Weighted clusters for the spin-1/2 XXZ model in a field on the pendant-spin sodalite net, J = (1, 1), Δ = 2, h = 3

Spins 1/2 sit on the infinite sodalite net with one extra site hanging from every site. Its 3D cell has twelve sites (A1 to A6, B1 to B6), and A4(0,0,−1) is A4 shifted by (0,0,−1) cells. Each cell's 18 bonds form two symmetry classes:
class 1, J₁ = 1: A1–A2, A1–A3, A1–A4(0,0,−1), A1–A6(0,1,0), A2–A3(−1,0,0), A2–A4, A2–A5(0,1,0), A3–A5(0,0,−1), A3–A6, A4–A5, A4–A6(−1,0,0), A5–A6 (making a connected net)
class 2, J₂ = 1: A1–B1, A2–B2, A3–B4, A4–B3, A5–B5, A6–B6 (to the pendant sites, making dimers)
H = Σ J (SˣᵢSˣⱼ + SʸᵢSʸⱼ + Δ SᶻᵢSᶻⱼ) − h Σ Sᶻᵢ counts each bond once, with Δ = 2, h = 3 and ħ = 1. Bound the ground-state energy per site, e.

Bounds are rounded outwards (lower ones down, upper ones up). Unless stated otherwise, gaps and percentages come from the printed numbers.

Let t₁, t₂ be the means of ⟨SˣSˣ + SʸSʸ⟩ over each class, z₁, z₂ those of ⟨SᶻSᶻ⟩ over each class and m(A), m(B) those of ⟨Sᶻ⟩ over each letter's sites. Then e = t₁ + 0.5 t₂ + 2z₁ + z₂ − 1.5 m(A) − 1.5 m(B). Let each bond take the field 0.6 |J| from an A site and 3|J| from a B site. One bond splits by its total Sᶻ, with levels −1, 0, −0.1, 1.1 in class 1; −1.8, 0.8, −1.3, 2.3 in class 2. Term by term, e ≥ −1 − (1/2) × 1.8 = −1.9000.

Any state bounds e from above. These repeat a unit along the given cell vectors, perhaps with commuting or disjoint gates on top, so that interval arithmetic can evaluate them on the infinite lattice.
optimized unit | repeated by | e ≤
24 unentangled spins | (1,1,0) (1,0,1) (0,1,1) | −1.25 + 10⁻⁶
24 spins with 36 commuting gates exp(−iθSᶻSᶻ), one a bond, in local axes | (1,1,0) (1,0,1) (0,1,1) | −1.3036
one 16-site and one 8-site cluster | (1,1,0) (1,0,1) (0,1,1) | −1.2879
one 16-site and one 8-site cluster joined by three 4-site gates | (1,1,0) (1,0,1) (0,1,1) | −1.3062

For Anderson's cluster bound, spread one cell's total couplings, 12 for t₁, 6 for t₂, 24 for z₁, 12 for z₂, −18 for m(A) and −18 for m(B), over the matching terms in a cluster, to make an operator W. Averaged over its symmetry copies, ⟨W⟩ = 12e in the ground state, so e ≥ λ/12 for its lowest eigenvalue λ. The weights can be tuned, and other terms added with weights that cancel over equivalent places, since neither changes that average. These are six of 40 clusters tried with tuned weights, each the best trade-off of bound and simplicity in its size range, except III, picked as a weaker contrast:
I, A1 with four of its five neighbours: A1, A2, A3, A4(0,0,−1), B1
II, A1 with its five neighbours and one further site: A1, A2, A6(0,1,0), A3, A4(0,0,−1), B1, A5(0,0,−1)
III, a class-1 square with four of its twelve neighbours: A1, A2, A5(0,1,0), A6(0,1,0), B1, B2, B5(0,1,0), B6(0,1,0)
IV, a class-1 bond with seven of its eight neighbours: A1, A2, A5(0,1,0), A6(0,1,0), B1, A3, A4(0,0,−1), A4, A3(−1,0,0)
V, a class-1 bond with its eight neighbours and two further sites: A1, A2, A5(0,1,0), A6(0,1,0), B1, B2, A3, A4, A3(−1,0,0), A4(0,0,−1), A5(0,0,−1), A6(−1,0,0)
VI, a class-1 bond with its eight neighbours and four further sites: A1, A2, A5(0,1,0), A6(0,1,0), B1, B2, A3, A4, A3(−1,0,0), A4(0,0,−1), A5(0,0,−1), A6(−1,0,0), B5(0,1,0), B6(0,1,0)

The table has certified lower bounds on e, with the number of free weights in brackets. The gap is from a row's best bound to the best trial state's energy, relative to that energy's magnitude, 1.3062.
cluster | sites | bonds by class | equal weights | tuned weights | added pair terms | added three-site terms | gap | seconds
I | 5 | 3+1 | −1.9693 | −1.3975 (4) | −1.3975 (6) | −1.3975 (12) | 7.0% | 0.1
II | 7 | 6+1 | −1.8458 | −1.3504 (7) | −1.3403 (13) | −1.3293 (35) | 1.8% | 0.6
III | 8 | 4+4 | −1.4480 | none free | none free | none free | 11% | 0.4
IV | 9 | 8+1 | −1.7686 | −1.3348 (15) | −1.3277 (33) | −1.3195 (142) | 1.0% | 5
V | 12 | 12+2 | −1.5921 | −1.3278 (11) | −1.3219 (27) | −1.3122 (125) | 0.46% | 43
VI | 14 | 12+4 | −1.4141 | −1.3274 (14) | −1.3216 (44) | not run | 1.2% | 16
On V, tuned weights close 92% of the gap from −1.5921, added pair terms 2.1% and added three-site terms 3.4%. The 7 sites of II beat the 8 of III by 0.1187.

Number the sites of V from 1 to 12. Each row's terms share its weight evenly.
for | terms | equal weight | mean in a ground state of that W | tuned weight
t₁ | 1–2 | 1 | −0.014 | 1.8
t₁ | 1–4, 2–3 | 2 | −0.152 | 2.5
t₁ | 1–7, 1–10, 2–8, 2–9 | 4 | −0.099 | 6.5
t₁ | 3–4 | 1 | −0.010 | 0.6
t₁ | 7–11, 8–12, 9–12, 10–11 | 4 | −0.222 | 0.6
t₂ | 1–5, 2–6 | 6 | −0.147 | 6
z₁ | 1–2 | 2 | 0.182 | 9.6
z₁ | 1–4, 2–3 | 4 | −0.226 | 6.3
z₁ | 1–7, 1–10, 2–8, 2–9 | 8 | −0.199 | 6.9
z₁ | 3–4 | 2 | 0.223 | −0.7
z₁ | 7–11, 8–12, 9–12, 10–11 | 8 | −0.219 | 1.9
z₂ | 1–5, 2–6 | 12 | −0.226 | 12
m(A) | 1, 2 | −3.6 | −0.428 | −12.6
m(A) | 3, 4 | −3.6 | 0.473 | −1.7
m(A) | 7, 8, 9, 10 | −7.2 | 0.432 | −2.9
m(A) | 11, 12 | −3.6 | −0.386 | −0.8
m(B) | 5, 6 | −18 | 0.477 | −18
Equal weights let m(A) be −0.428 on site 1 but 0.473 on the equivalent site 3. Tuning gives these two terms the weights −6.3 and −0.85, and both means become 0.030 in a mixture of the tuned W's lowest states. For total Sᶻ = −1, 0, 1, 2, 3, W's lowest levels are −13.7976, −15.0617, −15.9355, −15.9245, −15.9169, and no other sector goes below the least of them. With these rounded weights, interval Cholesky factorization proves W ≥ −15.9356, so e ≥ −1.3280. The table's −1.3278 comes from a separate certificate, with the weights tuned to seven decimals.

That optimum still tells apart operators that the lattice makes equivalent. Added terms equalize the sets (a), (b) and (c) in turn, each the best of up to four tried, using six of the 16 further free weights.
set | added terms | mean just before its turn | weight
(a) | Sᶻ₁Sᶻ₁₂, Sᶻ₂Sᶻ₁₁ | −0.163 | 2.56
(a) | Sᶻ₃Sᶻ₇, Sᶻ₄Sᶻ₈, Sᶻ₄Sᶻ₉, Sᶻ₃Sᶻ₁₀ | −0.182 | −0.72
(a) | Sᶻ₃Sᶻ₁₂, Sᶻ₄Sᶻ₁₁ | −0.172 | −1.84
(b) | SˣSˣ + SʸSʸ on 1–3, 2–4 | 0.042 | 0.87
(b) | SˣSˣ + SʸSʸ on 1–11, 2–12 | 0.037 | −1.61
(b) | SˣSˣ + SʸSʸ on 7–10, 8–9 | 0.057 | 0.74
(c) | Sᶻ₁Sᶻ₃, Sᶻ₂Sᶻ₄ | 0.183 | 0.61
(c) | Sᶻ₁Sᶻ₁₁, Sᶻ₂Sᶻ₁₂ | 0.181 | −2.31
(c) | Sᶻ₇Sᶻ₁₀, Sᶻ₈Sᶻ₉ | 0.200 | 1.7
The 17 earlier weights are now 2.41, 3.41, 5.29, 0.04, 0.85, 6, 8.1, 3.74, 11.35, 1.46, −0.65, 12, −13.08, −1.5, −2.81, −0.61, −18. With this rounding, W ≥ −15.8814, so e ≥ −1.3235, a gain of 0.0045. With unrounded weights, the three steps bring 41%, 27% and 32% of the gain. The table's −1.3219 comes from a separate certificate, with all 27 free weights tuned to seven decimals.

The best lower bound is the table's entry for V with added three-site terms, whose certificate isn't printed. So −1.3122 ≤ e ≤ −1.3062, which is 0.0562 to 0.0622 below the unentangled state's −1.25. Diagonalizing 12 sites with periods (1,0,0) (0,1,0) (0,0,1) gives an uncertified −1.1621, which the upper bound rules out for the infinite lattice.
uncertified mean | optimum of cluster V | best trial state | difference × coefficient in e
t₁ | −0.1054 | −0.0801 | 0.0253
t₂ | −0.0660 | −0.0599 | 0.0031
z₁ | −0.2104 | −0.2231 | −0.0254
z₂ | 0.0015 | 0.0000 | −0.0015
m(A) | 0.0121 | 0.0074 | 0.0071
m(B) | 0.4909 | 0.4926 | −0.0026
The last column adds up to 0.0060, which is cluster V's gap.

Retuning cluster V, without added terms, at other values of h gives these bounds, beside some of its uncertified means:
h | e ≥ | m(A) | m(B)
0 | −0.8198 | 0.00 | 0.00
1 | −0.8322 | 0.01 | 0.32
2 | −1.0723 | 0.02 | 0.49
4 | −1.5994 | 0.09 | 0.49
5 | −1.9304 | 0.23 | 0.50
7 | −2.7521 | 0.40 | 0.50
Used as a trial state at another h, the original ground state has energy e + (−0.5 m(A) − 0.5 m(B))(h − 3), which can't be below that row's bound. Since e ≤ −1.3062, h = 4 gives 0.5 m(A) + 0.5 m(B) ≤ (−1.5994 + 1.3062)/(−1) ≤ 0.294 and h = 1 gives 0.5 m(A) + 0.5 m(B) ≥ (−0.8322 + 1.3062)/2 ≥ 0.237.